The order of the low levels of FH⁸⁺ at R = 0.6 bohr

Two electrons move in the continuum around fixed nuclei: F and H are a distance R apart, where R = 0.6. In atomic units Ĥ = h₁ + h₂ + 1/r₁₂, with h = −∇²/2 − 9/r_F − 1/r_H. Energies omit the nuclear repulsion, 9/0.6 = 15. The point group is C∞v, of whose rotations about the z axis only multiples of 45° are used to sort the states. Levels are numbered 1¹Σ⁺, 2¹Σ⁺, … in each sector. How much of their order can be proved?

Bounds are rounded outwards (lower ones down, upper ones up). Gaps come from the printed numbers.

The states of h below −4.5 are counted by the eigenvalues above 1 of its Birman–Schwinger kernel. Expanding that in 1300 Sturmians, with a bound on the rest, shows that eigenvalue number 15 is at most 0.855, so there are only 14: 6×σ + 3×π + δ. Gaussian orbitals |i⟩ approximate those, and 5×σ + 3×π + δ more allow for correlation. Bounds on their residuals prove h ≥ Σ eᵢ|i⟩⟨i| − 4.5(1 − P), where P projects on all 27. These are the main ones used below, with their radius about the centre of charge, their mean inverse distance from each kind of centre (which shows where they sit) and their e:

orbital | √⟨r²⟩ | ⟨1/r_F⟩ | ⟨1/r_H⟩ | e
1σ | 0.201 | 9.00 | 1.67 | −42.173
2σ | 0.590 | 2.31 | 2.61 | −12.555
1π | 0.592 | 2.30 | 1.41 | −11.509
3σ | 0.699 | 2.29 | 1.04 | −11.158
4σ | 1.1 | 1.20 | 1.49 | −5.855

Without repulsion a configuration has its bare energy, the sum of its e. A state with an electron outside P is only known to lie above −42.173 − 4.5 = −46.673, a ceiling on every bound from these orbitals. Bazley's projection restores part of the repulsion: by Cauchy–Schwarz, 1/r₁₂ is at least the operator that is (Q r₁₂ Q)⁻¹ on a set Q of configurations and 0 elsewhere, so that replacement lowers every level. Here Q holds all 729 products, and the true Ĥ in the same space gives upper bounds (5.9 s). Each gap is relative to the level's distance below the one-electron ion at −42.169.

level | leading configuration (uncertified) | its bare energy | lower | upper | gap
1¹Σ⁺ | (1σ)² over 99% | −42.173 − 42.173 = −84.346 | −79.265 | −78.861 | 1.1%
1³Σ⁺ | 1σ 2σ 98% | −42.173 − 12.555 = −54.728 | −52.860 | −52.836 | 0.22%
2¹Σ⁺ | 1σ 2σ 98% | −42.173 − 12.555 = −54.728 | −52.615 | −52.532 | 0.80%
1³Π | 1σ 1π 99% | −42.173 − 11.509 = −53.682 | −51.701 | −51.675 | 0.27%
2³Σ⁺ | 1σ 3σ 98% | −42.173 − 11.158 = −53.331 | −51.552 | −51.530 | 0.24%
1¹Π | 1σ 1π 98% | −42.173 − 11.509 = −53.682 | −51.497 | −51.428 | 0.75%
3¹Σ⁺ | 1σ 3σ 97% | −42.173 − 11.158 = −53.331 | −51.305 | −51.229 | 0.84%
3³Σ⁺ | 1σ 4σ 93% | −42.173 − 5.855 = −48.028 | −46.954 | −46.885 | 1.5%
4¹Σ⁺ | 1σ 4σ 98% | −42.173 − 5.855 = −48.028 | −46.916 | −46.829 | 1.9%

The same calculation puts every other level at −46.786 or above, so exactly 4·1 + 1·2 + 3·3 + 1·6 = 21 states lie lower, counting each level's spin and spatial degeneracy. The proved order is 1¹Σ⁺ < 1³Σ⁺ < 2¹Σ⁺ < 1³Π < 2³Σ⁺ < 1¹Π < 3¹Σ⁺ < {3³Σ⁺, 4¹Σ⁺}, with overlapping enclosures in braces. Repulsion puts 2³Σ⁺ below 1¹Π, although 1σ 3σ starts 0.351 above 1σ 1π.

Separate Temple–Lehmann bounds with correlated Gaussians narrow 1¹Σ⁺ to [−78.8716580, −78.8716420], 1³Σ⁺ to [−52.84218, −52.83992], 2¹Σ⁺ to [−52.54107, −52.54031] and 3¹Σ⁺ to [−51.23629, −51.23559].

Where one configuration makes up at least half of both a triplet and a singlet of the same symmetry, the best of these enclosures test Hund's rule. The means are those of the pure configuration in each spin:

configuration | levels | ⟨r₁₂⟩ | ⟨1/r₁₂⟩ | singlet − triplet | lower level
1σ 2σ | 1³Σ⁺, 2¹Σ⁺ | 0.611, 0.586 | 1.95, 2.31 | [0.29885, 0.30187] | triplet
1σ 1π | 1³Π, 1¹Π | 0.585, 0.553 | 2.07, 2.39 | [0.178, 0.273] | triplet
1σ 3σ | 2³Σ⁺, 3¹Σ⁺ | 0.652, 0.635 | 1.83, 2.21 | [0.29371, 0.31641] | triplet
1σ 4σ | 3³Σ⁺, 4¹Σ⁺ | 1.07, 1.06 | 1.16, 1.21 | [−0.031, 0.125] | undecided